Bosons with three-body repulsion on the star lattice at filling 2

Each site of the infinite star lattice (the 3.12.12 tiling, whose triangles are joined by link bonds) holds any number of bosons, n = b†b. A site has 2 triangle bonds and 1 link bond.
H = −Σ_triangle K_ij − ½ Σ_link K_ij + Σ u_i, with K_ij = b_i†b_j + h.c. and u = −2n(n − 1) + 4n(n − 1)(n − 2).
Bound e, the lowest energy per site at mean density ⟨n⟩ = 2.

Bounds and percentage ranges are rounded outwards (lower ends down, upper ends up). Gaps and other percentages come from the printed numbers.

Anderson's bound writes H as a sum of overlapping cluster Hamiltonians h, each at least its lowest level. Single bonds need no chemical potential here. Each h conserves N = Σ n, so small N can be diagonalized (levels at or near the minimum are rounded down, to certified floors). For the tail of large N, h is bounded by a sum of one-site floors, since ±K_ij ≤ n_i + n_j.
A triangle bond has h = −K₁₂ + 0.4(u₁ + u₂). On |2, 2⟩, |3, 1⟩, |4, 0⟩ (symmetrized) it is [−3.2, −2√3, 0; −2√3, 4.8, −2; 0, −2, 28.8]. For N = 0…4 the lowest levels are 0, −1, −2.954, −3.943, −4.5064. For whole n the floor is 1.6n³ − 5.6n² + 3n ≥ 5n − 13.6 on each end, so h ≥ 5N − 27.2, which is at least −2.2 from N = 5 on.
A link bond has 1/2 times the h of a triangle bond.
So e ≥ −4.5064 + 1/2 × (−2.2532) ≥ −5.633.

Trial states bound e from above. The best Gutzwiller product of one-site states that was found has probabilities P(0), P(1), … ≈ 0.001, 0.054, 0.889, 0.056, <0.001, … with |⟨b⟩| = 0.71. From its unrounded amplitudes, on-site energy −2.8768 and hopping −1.2558 give e ≤ −4.132. Products of clusters of 2 sites, holding 1/3 of the triangle bonds and 1/3 of the link bonds, give −4.269. Those of 3 sites, holding all the triangle bonds, give −4.716.

In the table, a cluster's bonds first have equal weights within a class, each with its share of its ends. Then each u, n and bond gets its own weight. The chemical potential is optimized for every entry. Sectors up to the listed N (lower for a row's smaller clusters) are certified one by one, on symmetric states, which hold the lowest level by Perron–Frobenius. A star is all the bonds at one site. A double star is a bond and every bond that touches it. A star's rim is the bonds among its tips. 'With all neighbours' adds every adjacent site, and all bonds among them. An asterisk means that the tail's floor is reached, so a higher N could do better. Gaps from the reweighted bounds to −4.716 are relative to T = 1.49, the size of the hopping energy in the cluster product.
clusters | sites | N ≤ | states in the largest sector | e ≥ (equal) | e ≥ (reweighted) | gap | seconds
bonds | 2, 2 | 24 | 13 | −5.633 | −5.633 | 62% | 0.2
triangles + link bonds | 3, 2 | 9 | 12 | −5.235 | −5.235 | 35% | 0.08
stars | 4 | 14 | 372 | −5.018 | −4.924 | 14% | 1
stars with their rims | 4 | 14 | 372 | −4.992 | −4.912* | 13% | 1
double stars | 5, 6 | 17 | 4158 | −4.944 | −4.847 | 8.8% | 3
triangles with all neighbours | 6 | 21 | 11252 | −4.898 | −4.842 | 8.5% | 9
bonds with all neighbours | 5, 6 | 17 | 4158 | −4.938 | −4.847 | 8.8% | 3

Once averaged over the lattice's symmetries, a state has the same ⟨n⟩, ⟨u⟩ and ⟨K⟩ throughout each class, and reweighting exploits that. The optimum of the equally weighted triangles with all neighbours has these uncertified averages:
part | averages | its best share of the class's u or K
α: 3 sites of degree 3 | ⟨n⟩ = 2.00, ⟨u⟩ = −2.92 | 0.98
β: 3 sites of degree 1 | ⟨n⟩ = 2.00, ⟨u⟩ = −3.83 | 0.02
3 triangle bonds α–α | ⟨K⟩ = 1.70 | 1.00
3 link bonds α–β | ⟨K⟩ = 0.77 | 1.00
After reweighting, ⟨u⟩ = −3.00 on sites, ⟨K⟩ = 1.60 on triangle bonds and ⟨K⟩ = 0.97 on link bonds. Leaving the weights of n or of u unoptimized gives −4.852 or −4.898. With all weights free, also making equivalent sites agree on every P(n) up to n = 5 adds nothing visible. At the reweighted optimum (−4.842) the 6-site cluster has N = 12, and P(n) ≈ <0.001, 0.049, 0.902, 0.049, <0.001, … on a site of degree 3, against <0.001, 0.038, 0.924, 0.038, <0.001, … in the cluster product. Thus −4.842 ≤ e ≤ −4.716, and the Gutzwiller bound is too high by 39% to 48% of T.

With the hopping scaled by s, using reweighted double stars:
s | e ≥ | Gutzwiller e ≤ | its largest |⟨b⟩|
1/4 | −4.045 | −4.000 | 0
1/2 | −4.191 | −4.000 | 0
3/4 | −4.454 | −4.000 | 0
5/4 | −5.377 | −4.568 | 0.93
3/2 | −6.029 | −5.174 | 1.03
2 | −7.608 | −6.662 | 1.14
As e is concave in s, the true hopping energy at s = 1 is at least (−6.029 + 4.716)/0.5 = −2.626 and at most (−4.716 + 4.191)/0.5 = −1.05.